Density-matrix conditions for a seven-site cluster with 10 bonds in the extended Hubbard model

The seven sites have one orbital each, and the 10 bonds are 1–2–3–4–5–6, 1–4, 1–6, 1–7, 3–5 and 3–6. The Hamiltonian is H = −t Σ hᵢⱼ + U Σ nᵢ↑nᵢ↓ + V Σ (nᵢ − 1)(nⱼ − 1), where hᵢⱼ = Σσ (c†ᵢσ cⱼσ + h.c.) hops along a bond. Here t = −1, U = 4 and V = 2 on the bonds, so energies are in units of |t|.

We bound E₀, the lowest energy of this finite lattice model with six electrons and any spin, by minimizing ⟨H⟩ under conditions that every two-electron density matrix obeys. The dual solutions are verified in interval arithmetic.

Bounds are rounded outwards (lower ones down, upper ones up, after a tiny safety margin that can shift even round values). Gaps, gains and their percentages come from the printed numbers, and those marked ≤ are rounded up.

The one-electron levels are −2.614, −1.288, −0.614, 0, 0.281, 1.097 and 3.138, so six free electrons close a shell below a gap of 0.614. The best determinant found gives E₀ ≤ −8.331 and a Lanczos vector of spin 0 over 1225 determinants gives E₀ ≤ −8.524, a correlation energy of 0.193.

Averaged over spin rotations and the symmetry (4↔6), the one- and two-electron density matrices have 437 distinct entries, which fix ⟨H⟩ and are tied by ⟨Σnᵢ⟩ = 6 and ⟨c†c(Σnᵢ − 6)⟩ = 0. Condition D asks for ⟨A†A⟩ ≥ 0 for every combination A of products cc, which gives blocks of 28 singlet and 21 triplet pairs. Alone, it lets all 15 electron pairs take the ground state of two electrons with the one-body terms divided by 5, after the products of charges are expanded. That energy is at least −3.3920 for a singlet and −3.3872 for a triplet, so E₀ ≥ 20 + 15×(−3.3920) = −30.8800. This puts 3.19 electrons in one orbital.

Q does the same for c†c†, and G for c†c less a constant, with 49 charge and 49 spin operators. T1 and T2 ask for ⟨A†A + AA†⟩ ≥ 0 with A made of ccc or of c†cc, in which three-electron terms cancel; T2 has 343 spin-½ and 147 spin-3/2 operators. Symmetry splits the blocks further.

conditions | largest block | seconds | E₀ ≥ | gap/correlation energy
DQ | 22 | 0.1 | −18.195 | 5011%
DG | 37 | 0.3 | −8.721 | 102%
DQG | 37 | 0.4 | −8.715 | 99%
DQG + T1 | 76 | 0.6 | −8.603 | 41%
DQG + T2 terms within a bond | 48 | 0.3 | −8.715 | 99%
DQG + T2 terms on any two sites | 99 | 0.7 | −8.655 | 68%
DQG + T1 + T2 | 234 | 5.9 | −8.548 | 12%

The optima found violate the missing conditions by these lowest eigenvalues, for A with a unit vector of coefficients over distinct products of spin orbitals.

optimum | Q (singlet, triplet) | G (charge, spin) | T1 (spin ½, 3/2) | T2 (spin ½, 3/2)
D | −2.0, −2.0 | −6.0, −6.4 | −2.0, −2.0 | −6.4, −6.4
DQ | imposed | −2.0, −0.33 | −0.50, −0.50 | −2.0, −0.33
DG | −0.015, ≥ 0 | imposed | −0.031, −0.0087 | −0.054, −0.026
DQG | imposed | imposed | −0.031, −0.0075 | −0.053, −0.025
DQG + T1 | imposed | imposed | imposed | −0.0084, −0.0040

A most violated T2 operator at the DQG optimum has 1%, 50% and 49% of its weight on one, two and three sites. Of the 0.167 that T1 and T2 gain together, T1 alone brings 67% and T2 within bonds 0%. Taking one block out of DQG lowers its unrounded bound by 7.886 for G's charge block, 0.255 for G's spin block, 0.118 for D's singlets, 0.023 for D's triplets and 0.007 for Q's singlets, and by under 0.001 for Q's triplets. Some of the uncertified optimal moments compare with the symmetry-averaged trial state's as follows.

moment | DQ | DQG | all five | trial state
⟨n₁⟩ | 0.965 | 1.594 | 1.651 | 1.671
⟨n₂⟩ | 0.991 | 0.292 | 0.254 | 0.241
⟨n₃⟩ | 1.000 | 1.545 | 1.594 | 1.609
⟨n₄⟩ | 0.997 | 0.379 | 0.349 | 0.337
⟨n₅⟩ | 0.999 | 1.391 | 1.453 | 1.472
⟨n₁↑n₁↓⟩ | 0.000 | 0.650 | 0.678 | 0.691
⟨n₂↑n₂↓⟩ | 0.000 | 0.004 | 0.008 | 0.008
⟨n₃↑n₃↓⟩ | 0.000 | 0.592 | 0.629 | 0.642
⟨n₄↑n₄↓⟩ | 0.000 | 0.012 | 0.014 | 0.013
⟨n₅↑n₅↓⟩ | 0.000 | 0.448 | 0.514 | 0.530
⟨h₁₂⟩ | −0.035 | −0.569 | −0.543 | −0.532
⟨h₁₄⟩ | −0.020 | −0.378 | −0.362 | −0.352
⟨h₁₇⟩ | −0.367 | −1.198 | −1.214 | −1.218
⟨h₂₃⟩ | −0.003 | −1.026 | −1.058 | −1.065
⟨h₃₄⟩ | −0.002 | −0.591 | −0.596 | −0.598
⟨S₁·S₂⟩ | 0.000 | −0.031 | −0.031 | −0.029
⟨S₁·S₄⟩ | 0.000 | −0.012 | −0.014 | −0.013
⟨S₁·S₇⟩ | 0.0002 | −0.179 | −0.171 | −0.169
⟨S₂·S₃⟩ | 0.000 | −0.128 | −0.117 | −0.117
natural occupation 2 | 1.000 | 1.929 | 1.971 | 1.981
natural occupation 3 | 1.000 | 1.903 | 1.938 | 1.960
natural occupation 4 | 1.000 | 0.076 | 0.038 | 0.024
natural occupation 5 | 1.000 | 0.066 | 0.037 | 0.024

As the electron number N varies, the first three rungs give these lower bounds.

N | best determinant | trial spin | E₀ ≤ | DQ | DG | DQG | last gap/correlation energy
2 | 2.36609 | 0 | 2.15982 | 2.15981 | 2.15981 | 2.15981 | ≤0.01%
3 | −3.248 | 1/2 | −3.424 | −3.877 | −3.591 | −3.455 | 18%
4 | −7.559 | 0 | −7.714 | −9.434 | −7.743 | −7.737 | 15%
5 | −9.240 | 1/2 | −9.296 | −14.287 | −9.364 | −9.360 | 114%
6 | −8.331 | 0 | −8.524 | −18.195 | −8.721 | −8.715 | 99%
7 | −6.091 | 1/2 | −6.255 | −20.001 | −6.744 | −6.700 | 271%
8 | −3.828 | 0 | −4.044 | −14.194 | −4.683 | −4.322 | 129%